Freezing one spin at a time: a lower bound for a C₁₄H₁₄ dianion with one hexagon in the Hubbard model

The neutral parent is C₁₄H₁₄, with the SMILES [CH2]C([CH2])=CC1=CC(=CC=C)C(=C)C=C1. Its 14 carbons, numbered in that order, have one π orbital each, and the 14 bonds are 1–2–3, 4–5–…–10, 11–12, 13–14, 2–4, 5–14, 7–11 and 11–13. The Hamiltonian is H = −t Σ hᵢⱼ + U Σ nᵢ↑nᵢ↓, where hᵢⱼ = Σσ (c†ᵢσ cⱼσ + h.c.) hops along a bond. Here t = 1 and U = 3, so energies are in units of t.

We bound E₀, the lowest energy of this finite lattice model with 16 π electrons, from below using only 14×14 matrices.

Bounds are rounded outwards (lower ones down, upper ones up), unless marked “about”. Gaps and percentages come from the printed numbers.

The Hückel levels are ±2.303, ±1.879, ±1.532, ±1.303, ±1, ±0.347 and 0 (twice), so 16 free electrons close a shell below a gap of 0.347. Minimizing the one-body part and the interaction separately gives about −10.73. From above, the best determinant found, with Sᶻ = 1, gives −3.631 and a matrix-product state of bond dimension 200 gives E₀ ≤ −5.006, a correlation energy of 1.375.

Every multiplet has a state with eight electrons of each spin. Write H = H↑ + H↓, where H↑ has the up spins' one-body terms and half of the interaction. The down electrons don't move in H↑ (a Falicov–Kimball model), so its minimum is found by freezing them on eight atoms, raising those by 1.5, and filling the lowest eight levels. H↓ has the same minimum. There are 3,003 patterns, in 2,211 symmetry classes, and all were bounded in interval arithmetic in 0.2 s. These are the lowest eight and the highest two. A bond is cut if just one of its ends holds a frozen electron.

frozen on | equivalent patterns | bonds cut | moving electrons there | energy ≥
{2, 5, 7, 9, 11, 12, 13, 14} | 1 | 9 | 2.93 | −3.2921
{2, 5, 6, 7, 9, 11, 12, 13} | 1 | 9 | 2.93 | −3.2577
{2, 5, 7, 8, 9, 11, 12, 13} | 1 | 9 | 2.93 | −3.2399
{2, 5, 6, 7, 9, 12, 13, 14} | 1 | 10 | 2.98 | −3.1995
{2, 4, 5, 7, 9, 11, 12, 13} | 1 | 9 | 2.95 | −3.1923
{2, 5, 7, 9, 10, 11, 12, 13} | 1 | 10 | 2.98 | −3.1899
{2, 5, 6, 7, 9, 11, 12, 14} | 1 | 9 | 2.96 | −3.1779
{2, 5, 6, 7, 8, 10, 11, 14} | 1 | 9 | 2.92 | −3.1758
{1, 3, 4, 6, 7, 8, 10, 12} | 1 | 9 | not unique | −1.9549
{1, 3, 4, 6, 8, 9, 10, 12} | 1 | 8 | not unique | −1.9360

With {2, 5, 7, 9, 11, 12, 13, 14} frozen, the filled levels are −1.456, −1.188, −0.800, −0.355, −0.093, 0 (twice) and 0.600, and the next is 1.597. Before rounding, the filled levels add up to the table's first energy, so E₀ ≥ 2×(−3.2921) = −6.5842. That closes 72% of the distance from −10.73 to the upper bound and leaves 115% of the correlation energy.

Nothing yet makes the frozen and the moving electrons share one density, as the two spins do at Sᶻ = 0 in any multiplet. Adding Σ wᵢ(nᵢ↑ − nᵢ↓) to H↑ and subtracting it from H↓ leaves H unchanged, and keeps the halves mirror images. A moving electron now pays wᵢ and a frozen one −wᵢ. The table gives mean densities per spin and atom for the pattern above, each rounded on its own, and tuned values of w, with w₁ = 0.

equivalent atoms | frozen | moving | trial state | w
1, 3 | 0 | 0.89 | 0.54 | 0
2 | 1 | 0.30 | 0.54 | −0.22
4 | 0 | 0.83 | 0.62 | −0.07
5 | 1 | 0.34 | 0.57 | −0.2
6 | 0 | 0.80 | 0.60 | −0.11
7 | 1 | 0.31 | 0.56 | −0.19
8 | 0 | 0.81 | 0.63 | −0.09
9 | 1 | 0.26 | 0.56 | −0.18
10 | 0 | 0.85 | 0.59 | −0.06
11 | 1 | 0.51 | 0.56 | −0.2
12 | 1 | 0.28 | 0.58 | −0.03
13 | 1 | 0.40 | 0.56 | −0.16
14 | 1 | 0.53 | 0.56 | −0.16

lowest patterns now | bonds cut | filled levels' sum ≥ | Σw over the pattern | energy ≥
{1, 2, 3, 5, 7, 8, 10, 11} | 9 | −3.7458 | −0.96 | −2.7858
{1, 3, 5, 7, 8, 9, 10, 11} | 8 | −3.7052 | −0.92 | −2.7852
{1, 2, 4, 6, 8, 11, 12, 14} | 10 | −3.6651 | −0.88 | −2.7851
{1, 2, 3, 5, 8, 9, 10, 11} | 8 | −3.7345 | −0.95 | −2.7845
{1, 4, 6, 8, 11, 12, 13, 14} | 9 | −3.6044 | −0.82 | −2.7844
{1, 4, 6, 8, 9, 11, 12, 14} | 11 | −3.6225 | −0.84 | −2.7825

So E₀ ≥ 2×(−2.7858) = −5.5716, and the gap shrinks by 64%, to 41% of the correlation energy. For other U and electron numbers N the same steps give:

U | N | a lowest pattern at w = 0 | bonds cut | E₀ ≥ | with tuned w | E₀ ≤ (determinant)
−4 | 16 | {1, 3, 4, 6, 8, 10, 11, 14} | 14 | −41.169 | −40.675 | −38.468
0.5 | 16 | {2, 5, 7, 9, 11, 12, 13, 14} | 9 | −14.792 | −14.485 | −14.382
2 | 16 | {2, 5, 7, 9, 11, 12, 13, 14} | 9 | −9.633 | −8.778 | −7.669
4 | 16 | {2, 5, 7, 9, 11, 12, 13, 14} | 9 | −3.751 | −2.674 | −0.129
8 | 16 | {2, 5, 7, 9, 11, 12, 13, 14} | 9 | 6.290 | 7.247 | 10.499
16 | 16 | {2, 4, 5, 6, 7, 8, 11, 14} | 6 | 23.620 | 24.287 | 27.538
3 | 14 | {1, 3, 5, 7, 9, 12, 13} | 13 | −10.217 | −10.217 | −8.130
3 | 18 | {2, 5, 6, 7, 8, 9, 11, 13, 14} | 6 | −1.815 | −0.242 | 1.554